Exactly solvable pieces for the spin-2 Heisenberg model on a modulated simple cubic lattice, J = (−1, 1/3, 2/3)

Spins 2 sit on an infinite simple cubic lattice with a periodic pattern of couplings. Its 3D cell has six sites (A, B1, B2, C1, C2, D), and B1(0,1,0) is B1 shifted by (0,1,0) cells. Each cell's 18 bonds form three symmetry classes:
class 1, J₁ = −1: A–B1, A–B1(0,1,0), A–B1(−1,1,0), A–B2, A–B2(−1,0,0), A–B2(−1,1,0) (making sheets)
class 2, J₂ = 1/3: B1–C1, B1–C1(1,0,0), B1–C1(1,−1,0), B2–C2(0,0,−1), B2–C2(1,0,−1), B2–C2(0,1,−1) (making sheets)
class 3, J₃ = 2/3: C1–D, C1–D(0,1,0), C1–D(−1,1,0), C2–D, C2–D(1,0,0), C2–D(0,1,0) (making sheets)
H = Σ J Sᵢ·Sⱼ counts each bond once, with ħ = 1. Bound the ground-state energy per site, e.

Decimal bounds are rounded outwards (lower ones down, upper ones up). Gaps and percentages come from the printed numbers.

Let cₖ be the mean of ⟨S·S⟩ over class k. The classes have 1, 1 and 1 bonds per site, so e = −c₁ + (1/3)c₂ + (2/3)c₃. An operator inequality on a small piece, averaged over its symmetry copies, constrains c₁, c₂ and c₃ in any state. Minimizing e under such constraints gives a lower bound. A piece's sites are numbered as listed, and a sum of spins shares its letter with its quantum number.

Single bonds allow −6 ≤ c₁, c₂, c₃ ≤ 4, so e ≥ −10, with the optimum c = (4, −6, −6).

Stars.
(a) On the six-arm star {C1, B1, D, B1(−1,0,0), D(0,1,0), B1(−1,1,0), D(−1,1,0)}, K = S₂+…+S₇ and T = S₁+K give S₁·K = (1/2)T(T+1) − (1/2)K(K+1) − 3, with minimum −26 at (K, T) = (12, 10) (next −24 at (11, 9), then −22 at (10, 8)). Its bonds 1–2, 1–4, 1–6 (class 2) and 1–3, 1–5, 1–7 (class 3) give 3c₂ + 3c₃ ≥ −26, which the last optimum's −36 violates.
(b) The six-arm star {D, C1, C2, C1(0,−1,0), C2(−1,0,0), C2(0,−1,0), C1(1,−1,0)} has the levels of (a). Its six bonds of class 3 give 6c₃ ≥ −26, which the last optimum's −36 violates.
By c₁ ≤ 4, (a) and (b), e = (−c₁) + (1/9)(3c₂ + 3c₃) + (1/18)(6c₃) ≥ −4 − 26/9 − 13/9 = −25/3, now at c = (4, −13/3, −13/3).

Complete multipartite pieces.
(c) On the square {B1, D, C1, C1(1,−1,0)} (opposite corners first), K = S₁+S₂, L = S₃+S₄ and T = K+L give K·L = (1/2)T(T+1) − (1/2)L(L+1) − (1/2)K(K+1), with minimum −20 at (K, L, T) = (4, 4, 0) (next −19 at (4, 4, 1)). Its bonds 1–3, 1–4 (class 2) and 2–3, 2–4 (class 3) give 2c₂ + 2c₃ ≥ −20, which the last optimum's −52/3 satisfies.
They gain nothing, as c = (4, −13/3, −13/3) still satisfies all 4 inequalities kept for these pieces. The others aren't listed here.

Trial states give upper bounds.
Put C1 and C2 down and A, B1, B2 and D up in every cell. Then 0 of 6, 6 of 6 and 6 of 6 bonds are antiparallel, so c = (4, −4, −4) and e ≤ −8.
On each antiparallel bond, with i up and j down, now apply exp(−2iθ SˣᵢSʸⱼ), and write s = sin θ, u = cos θ. These gates commute, and a partner of spin S shortens a site's mean spin by u^(2S). Summing 2S over a site's partners gives m = 0 (A), 12 (B1, B2) and 24 (C1, C2, D). With g = uᵐ⁻¹, a gated bond's ⟨S·S⟩ is multiplied by gᵢgⱼ + s(gᵢ + gⱼ), and any other's by u^(2S) for each partner that its ends don't share:
  c₁ = 4u¹²
  c₂ = −4u³⁴ − 4su¹¹ − 4su²³
  c₃ = −4u⁴⁶ − 8su²³
At s = 0.04, c ≈ (3.96175, −4.20826, −4.16952) and e ≤ −8.1441.

Each row keeps the pieces above it, except in the last column. Gaps run from the exact fractions above to the −8.1441 of the gated state, relative to its magnitude.
pieces added | inequalities kept for these pieces (the strongest for each left side) | e ≥ | gap | e ≥ from these and single bonds
single bonds | 6 | −10.0000 | 23% | −10.0000
stars | 13 | −8.3334 | 2.3% | −8.3334
complete multipartite pieces | 4 | −8.3334 | 2.3% | −9.0000
The last column also rests on:
  4c₃ ≥ −20, from equal weights on the square {C1, C2, D, D(0,1,0)} (opposite corners first)
  for complete multipartite pieces, e = (−c₁) + (1/6)(2c₂ + 2c₃) + (1/12)(4c₃) ≥ −4 − 10/3 − 5/3 = −9
Of the inequalities kept in all rows together, 13 aren't printed above, as no bound in the table needs them.

So −8.3334 ≤ e ≤ −8.1441. The gated state leaves slack 0.0383 in c₁ ≤ 4, 0.8667 in (a) and 0.9829 in (b). Multiplied by 1, 1/9 and 1/18, that is 20%, 51% and 29% of the gap of 0.1893. With e ≤ −8.1441, single bonds and the lettered inequalities force c₁ ≥ 3.810; −4.902 ≤ c₂ ≤ −3.765; −4.334 ≤ c₃ ≤ −3.765.

Varying J₃ alone also uses:
  3c₂ ≥ −14, from equal weights on the three-arm star {B1, C1, C1(1,0,0), C1(1,−1,0)}
The bound is then a broken line:
J₃ | optimal c | e ≥
0 to 1/3 | (4, −14/3, −4) | −50/9 − 4J₃
1/3 to 2 | (4, −13/3, −13/3) | −49/9 − (13/3)J₃